A conformal image of the disc, of degree 5

The region is the image of |z| < 1 under f = z + z²/3 + 2z³/9 + z⁴/6 + z⁵/15. Bound the lowest eigenvalue λ of the continuum −∇² with a hard wall.

Bounds are rounded outwards (lower ones down, upper ones up). Gaps and percentages come from the printed bounds.

Here f′ = 1 + 2z/3 + 2z²/3 + 2z³/3 + z⁴/3. As (1 − z)f′ = 1 − z/3 − z⁴/3 − z⁵/3 has a positive real part, f is close-to-convex and so one-to-one (Kaplan). Pulled back to the disc, with z = r exp(iθ), the problem is −∇²ψ = λ|f′|²ψ. The area is π(1 + 2/9 + 4/27 + 1/9 + 1/45) ≤ 1.50371π, so with j = 2.4048255…, Faber–Krahn gives λ ≥ j²/1.50371 ≥ 3.845. The trial state 1 − r² gives λ ≤ 1/(1/6 + 1/54 + 1/135 + 1/270 + 1/1890) ≤ 5.081. The torsion function solves −∇²w₁ = |f′|² term by term:

source | term of w₁ | ∫source×w₁/π
1 | (1 − r²)/4 | 43/270
4r²/9 | (1 − r⁴)/36 | 208/8505
4r⁴/9 | (1 − r⁶)/81 | 0.012511
4r⁶/9 | (1 − r⁸)/144 | 0.007627
r⁸/9 | (1 − r¹⁰)/900 | 0.001286
4r/3 × cos θ | (r − r³)/6 × cos θ | 4/135
8r³/9 × cos θ | (r − r⁵)/27 × cos θ | 0.010210
8r⁵/9 × cos θ | (r − r⁷)/54 × cos θ | 0.006266
4r⁷/9 × cos θ | (r − r⁹)/180 × cos θ | 0.002123
4r²/3 × cos 2θ | (r² − r⁴)/9 × cos 2θ | 23/2430
8r⁴/9 × cos 2θ | (r² − r⁶)/36 × cos 2θ | 0.003851
4r⁶/9 × cos 2θ | (r² − r⁸)/135 × cos 2θ | 0.001299
4r³/3 × cos 3θ | (r³ − r⁵)/12 × cos 3θ | 11/3240
4r⁵/9 × cos 3θ | (r³ − r⁷)/90 × cos 3θ | 0.000758
2r⁴/3 × cos 4θ | (r⁴ − r⁶)/30 × cos 4θ | 1/2700

The last column adds up to m₁ ≤ 0.27251. The disc with the same torsional rigidity πm₁ has a lower level (Kohler-Jobin), so λ ≥ j²/√(8m₁) ≥ 3.9167. Iterate −∇²wₙ₊₁ = |f′|²wₙ exactly, with mₙ = ∫|f′|²wₙ/π and m₀ = area/π. Then wₙ has the energy m₂ₙ₋₁/m₂ₙ, an upper bound, and the variance m₂ₙ₋₂/m₂ₙ − (m₂ₙ₋₁/m₂ₙ)². From below, Payne–Rayner's (∫ψ)² ≥ (4π/λ)∫ψ² gives λ²ⁿ⁺¹ ≥ 4/m₂ₙ, and Temple can use λ₂ ≥ 7.69, twice Faber–Krahn's bound (Krahn–Szegő).

n | m₂ₙ₋₁ | m₂ₙ | variance | Payne–Rayner | Temple | upper | Temple's gap/upper | time so far
1 | 0.27250606 | 0.066230374 | 5.775 | 3.9234 | 2.499 | 4.115 | 39% | 2 ms
2 | 0.016625833 | 0.0041961792 | 0.085 | 3.9431 | 3.939 | 3.9622 | 0.59% | 10 ms
3 | 0.0010601433 | 0.00026789333 | 0.00313 | 3.9472 | 3.95649 | 3.957334 | 0.021% | 50 ms

The best mixtures of the first two, three and four iterates put λ in [3.947, 3.958], [3.957094, 3.957136] and [3.957129, 3.957130]. Against the last upper bound, Faber–Krahn is 2.8% too low, and Kohler-Jobin 1.0%.